Random isotopes in a harmonic kagome lattice: the zero-point energy

Atoms of mass 1 on the infinite kagome lattice (corner-sharing triangles) have one displacement x each. A site has 4 neighbours. A bond costs ½K(x_i − x_j)², with K = 1, and each site has a tether ½x². Independently, with probability 1/2, each atom has its mass multiplied by 9.
Bound the quantum ground-state energy per atom, e, with ħ = 1.

Bounds and ranges, including those in percent, are rounded outwards (lower ends down, upper ends up). Gaps and other percentages come from the printed bounds.

Let ξ = 1 or 1/9 be the factor on an atom's inverse mass, so that ξ_k = ⟨ξᵏ⟩ = 5/9, 41/81, 365/729, 3281/6561, 29525/59049. With D the force-constant matrix in mass-weighted coordinates, e = ½ tr √D per atom. This is 1.090035 to 1.090036 if every ξ = 1, and 0.363345 to 0.363346 if every ξ = 1/9. It is jointly concave in the ξ's and, as a trace norm, jointly convex in their square roots. By Jensen's inequality, the uniform crystal with ξ = 5/9 gives e ≤ 0.8125, and that with ξ = 4/9 = ⟨√ξ⟩² gives e ≥ 0.7266. The latter is also the energy of two pure domains, up to rounding.

At most μ₀ = 1 mode per atom can have ω > 0. The moments μ_k = tr Dᵏ per atom are sums over closed walks on the atoms. Staying has the weight 5/m, and stepping along a bond −K/m. Using one atom j times brings a factor ξ_j:
μ₁ = 5ξ₁ = 25/9
μ₂ = 25ξ₂ + 4ξ₁² = 125/9
μ₃ = 125ξ₃ + 60ξ₁ξ₂ − 4ξ₁³ = 57425/729
μ₄ = 625ξ₄ + 400ξ₁ξ₃ + 204ξ₂² − 56ξ₁²ξ₂ = 3066149/6561
μ₅ = 3125ξ₅ + 2500ξ₁ξ₄ + 2600ξ₂ξ₃ − 200ξ₁²ξ₃ − 220ξ₁ξ₂² − 40ξ₁³ξ₂ ≈ 2850.311

Now 2e sums ω over the modes, and μ_k sums ω²ᵏ. By Hölder's inequality, e ≤ ½√(μ₀μ₁) ≤ 0.8334 and e ≥ ½√(μ₁³/μ₂) ≥ 0.6211. Polynomials that are nonnegative for ω ≥ 0 and have no odd power beyond ω, summed over the modes, do better:
(ω − 1)²(ω − 2.5)²(ω² + 7ω + 14.75) = ω⁶ − 17ω⁴ + 138.1875ω² − 214.375ω + 92.1875 ≥ 0, so 428.75e ≤ 92.1875μ₀ + 138.1875μ₁ − 17μ₂ + μ₃, or e ≤ 0.7434.
ω(ω − 1.5)²(ω − 2.5)²(316ω³ + 2528ω² + 7201ω + 7680) = 316ω⁸ − 5597ω⁶ + 36387.25ω⁴ − 129135.9375ω² + 108000ω ≥ 0, so 216000e ≥ 129135.9375μ₁ − 36387.25μ₂ + 5597μ₃ − 316μ₄, or e ≥ 0.6784.

Such polynomials with n double roots need the moments up to μ_2n, and the best roots are Gauss nodes. The moments are exact, from an expansion in the fluctuations of ξ with the listed number of terms.
n | μ_2n/μ_(2n−1) | terms | e ≥ | e ≤ | gap/upper bound | seconds from n − 1 to n
2 | 5.93 | 188 | 0.680 | 0.741 | 8.2% | 0.003
3 | 6.22 | 1035 | 0.7148 | 0.7316 | 2.3% | 0.005
4 | 6.39 | 5271 | 0.7241 | 0.7303 | 0.85% | 0.01
5 | 6.50 | 25911 | 0.7262 | 0.7298 | 0.49% | 0.07
6 | 6.58 | 124662 | 0.72763 | 0.72942 | 0.25% | 0.5
8 | 6.68 | 2717635 | 0.72901 | 0.72932 | 0.043% | 11
In all, 0.72901 ≤ e ≤ 0.72932.

The random mixture lies 0.31% to 0.37% above two pure domains, so zero-point motion strictly favours demixing. At other probabilities, with n = 7:
probability | μ₁ | μ₂ | e ≥ | e ≤ | excess over domains
0.1 | 41/9 | 25.851 | 1.018226 | 1.018357 | 0.08% to 0.10%
0.25 | 35/9 | 1721/81 | 0.90995 | 0.91040 | 0.17% to 0.23%
0.75 | 5/3 | 187/27 | 0.54628 | 0.54700 | 0.2% to 0.4%
0.9 | 1 | 661/225 | 0.43624 | 0.43696 | 0.05% to 0.22%